The order of the low levels of BeH₂⁴⁺ (line, R = 2 bohr)

Two electrons move in the continuum around fixed nuclei: H(1), Be and H(2) lie on a line in that order, with spacing R, where R = 2. In atomic units Ĥ = h₁ + h₂ + 1/r₁₂, with h = −∇²/2 − 1/r_H(1) − 4/r_Be − 1/r_H(2). Energies omit the nuclear repulsion, 2·4/2 + 1/4 = 4.25. The point group is D∞h, of whose rotations about the z axis only multiples of 45° are used to sort the states. Levels are numbered 1¹Σg⁺, 2¹Σg⁺, … in each sector. How much of their order can be proved?

Bounds are rounded outwards (lower ones down, upper ones up). Gaps come from the printed numbers.

The states of h below −0.88 are counted by the eigenvalues above 1 of its Birman–Schwinger kernel. Expanding that in 1950 Sturmians, with a bound on the rest, shows that eigenvalue number 31 is at most 0.956, so there are only 30: 6×σg + 4×σu + 4×πu + 2×πg + 2×δg + δu + φu. Gaussian orbitals |i⟩ approximate those, and 3×σu + 2×πu + 4×σg + πg + δg more allow for correlation. Bounds on their residuals prove h ≥ Σ eᵢ|i⟩⟨i| − 0.88(1 − P), where P projects on all 45. These are the main ones used below, with their radius about the centre of charge, their mean inverse distance from each kind of centre (which shows where they sit) and their e:

orbital | √⟨r²⟩ | ⟨1/r_H(1)⟩ | ⟨1/r_Be⟩ | e
1σg | 0.433 | 0.50 | 4.00 | −9.003
1σu | 1.45 | 0.64 | 0.93 | −3.200
2σg | 1.63 | 0.60 | 0.96 | −3.059
1πu | 1.30 | 0.46 | 1.04 | −2.917
3σg | 2.1 | 0.69 | 0.64 | −2.119
2σu | 2.4 | 0.68 | 0.68 | −1.931
1πg | 2.3 | 0.46 | 0.53 | −1.752
1δg | 2.4 | 0.37 | 0.52 | −1.593
4σg | 3.0 | 0.36 | 0.52 | −1.557
2πu | 2.8 | 0.36 | 0.53 | −1.553
3σu | 3.2 | 0.45 | 0.37 | −1.288

Without repulsion a configuration has its bare energy, the sum of its e. A state with an electron outside P is only known to lie above −9.003 − 0.88 = −9.883, a ceiling on every bound from these orbitals. Bazley's projection restores part of the repulsion: by Cauchy–Schwarz, 1/r₁₂ is at least the operator that is (Q r₁₂ Q)⁻¹ on a set Q of configurations and 0 elsewhere, so that replacement lowers every level. Here Q holds all 2025 products, and the true Ĥ in the same space gives upper bounds (21 s). Each gap is relative to the level's distance below the one-electron ion at −9.000.

level | leading configuration (uncertified) | its bare energy | lower | upper | gap
1¹Σg⁺ | (1σg)² 98% | −9.003 − 9.003 = −18.006 | −15.811 | −15.647 | 2.5%
1³Σu⁺ | 1σg 1σu 95% | −9.003 − 3.200 = −12.203 | −11.426 | −11.417 | 0.37%
1¹Σu⁺ | 1σg 1σu 92% | −9.003 − 3.200 = −12.203 | −11.380 | −11.363 | 0.72%
1³Σg⁺ | 1σg 2σg 96% | −9.003 − 3.059 = −12.062 | −11.371 | −11.363 | 0.34%
2¹Σg⁺ | 1σg 2σg 91% | −9.003 − 3.059 = −12.062 | −11.284 | −11.260 | 1.1%
1³Πu | 1σg 1πu 95% | −9.003 − 2.917 = −11.920 | −11.063 | −11.051 | 0.59%
1¹Πu | 1σg 1πu 92% | −9.003 − 2.917 = −11.920 | −10.996 | −10.972 | 1.2%
2³Σg⁺ | 1σg 3σg 96% | −9.003 − 2.119 = −11.122 | −10.572 | −10.558 | 0.90%
3¹Σg⁺ | 1σg 3σg 90% | −9.003 − 2.119 = −11.122 | −10.539 | −10.516 | 1.5%
2³Σu⁺ | 1σg 2σu 88% | −9.003 − 1.931 = −10.934 | −10.347 | −10.331 | 1.2%
2¹Σu⁺ | 1σg 2σu 81% | −9.003 − 1.931 = −10.934 | −10.296 | −10.270 | 2.0%
1³Πg | 1σg 1πg 95% | −9.003 − 1.752 = −10.755 | −10.271 | −10.258 | 1.0%
1¹Πg | 1σg 1πg 95% | −9.003 − 1.752 = −10.755 | −10.270 | −10.257 | 1.0%
3³Σg⁺ | 1σg 4σg 92% | −9.003 − 1.557 = −10.560 | −10.152 | −10.142 | 0.88%
1³Δg | 1σg 1δg 93% | −9.003 − 1.593 = −10.596 | −10.127 | −10.114 | 1.2%
1¹Δg | 1σg 1δg 93% | −9.003 − 1.593 = −10.596 | −10.126 | −10.113 | 1.2%
4¹Σg⁺ | 1σg 4σg 83% | −9.003 − 1.557 = −10.560 | −10.120 | −10.101 | 1.7%
2³Πu | 1σg 2πu 87% | −9.003 − 1.553 = −10.556 | −10.100 | −10.088 | 1.1%
2¹Πu | 1σg 2πu 80% | −9.003 − 1.553 = −10.556 | −10.071 | −10.053 | 1.7%
3³Σu⁺ | 1σg 3σu 97% | −9.003 − 1.288 = −10.291 | −9.944 | −9.917 | 2.9%
3¹Σu⁺ | 1σg 3σu 97% | −9.003 − 1.288 = −10.291 | −9.943 | −9.916 | 2.9%

The same calculation puts every other level at −9.883 or above, so exactly 7·1 + 4·2 + 6·3 + 4·6 = 57 states lie lower, counting each level's spin and spatial degeneracy. The proved order is 1¹Σg⁺ < 1³Σu⁺ < {1¹Σu⁺, 1³Σg⁺} < 2¹Σg⁺ < 1³Πu < 1¹Πu < 2³Σg⁺ < 3¹Σg⁺ < 2³Σu⁺ < {2¹Σu⁺, 1³Πg, 1¹Πg} < 3³Σg⁺ < {1³Δg, 1¹Δg, 4¹Σg⁺} < 2³Πu < 2¹Πu < {3³Σu⁺, 3¹Σu⁺}, with overlapping enclosures in braces. Repulsion puts 3³Σg⁺ below 1¹Δg, although 1σg 4σg starts 0.036 above 1σg 1δg.

Separate Temple–Lehmann bounds with correlated Gaussians narrow 1¹Σg⁺ to [−15.65608453, −15.65608084], 1³Σu⁺ to [−11.417825, −11.417637], 1³Σg⁺ to [−11.364527, −11.364354] and 2¹Σg⁺ to [−11.26188, −11.26172].

Where one configuration makes up at least half of both a triplet and a singlet of the same symmetry, the best of these enclosures test Hund's rule. The means are those of the pure configuration in each spin:

configuration | levels | ⟨r₁₂⟩ | ⟨1/r₁₂⟩ | singlet − triplet | lower level
1σg 1σu | 1³Σu⁺, 1¹Σu⁺ | 1.42, 1.36 | 0.852, 0.967 | [0.037637, 0.054825] | triplet
1σg 2σg | 1³Σg⁺, 2¹Σg⁺ | 1.58, 1.56 | 0.738, 0.899 | [0.102474, 0.102807] | triplet
1σg 1πu | 1³Πu, 1¹Πu | 1.29, 1.22 | 0.931, 1.08 | [0.055, 0.091] | triplet
1σg 3σg | 2³Σg⁺, 3¹Σg⁺ | 2.04, 2.03 | 0.575, 0.620 | [0.019, 0.056] | triplet
1σg 2σu | 2³Σu⁺, 2¹Σu⁺ | 2.22, 2.19 | 0.613, 0.696 | [0.035, 0.077] | triplet
1σg 1πg | 1³Πg, 1¹Πg | 2.19, 2.19 | 0.526, 0.529 | [−0.012, 0.014] | undecided
1σg 4σg | 3³Σg⁺, 4¹Σg⁺ | 2.86, 2.85 | 0.442, 0.493 | [0.022, 0.051] | triplet
1σg 1δg | 1³Δg, 1¹Δg | 2.25, 2.25 | 0.517, 0.520 | [−0.012, 0.014] | undecided
1σg 2πu | 2³Πu, 2¹Πu | 2.67, 2.65 | 0.493, 0.545 | [0.017, 0.047] | triplet
1σg 3σu | 3³Σu⁺, 3¹Σu⁺ | 3.02, 3.02 | 0.373, 0.373 | [−0.026, 0.028] | undecided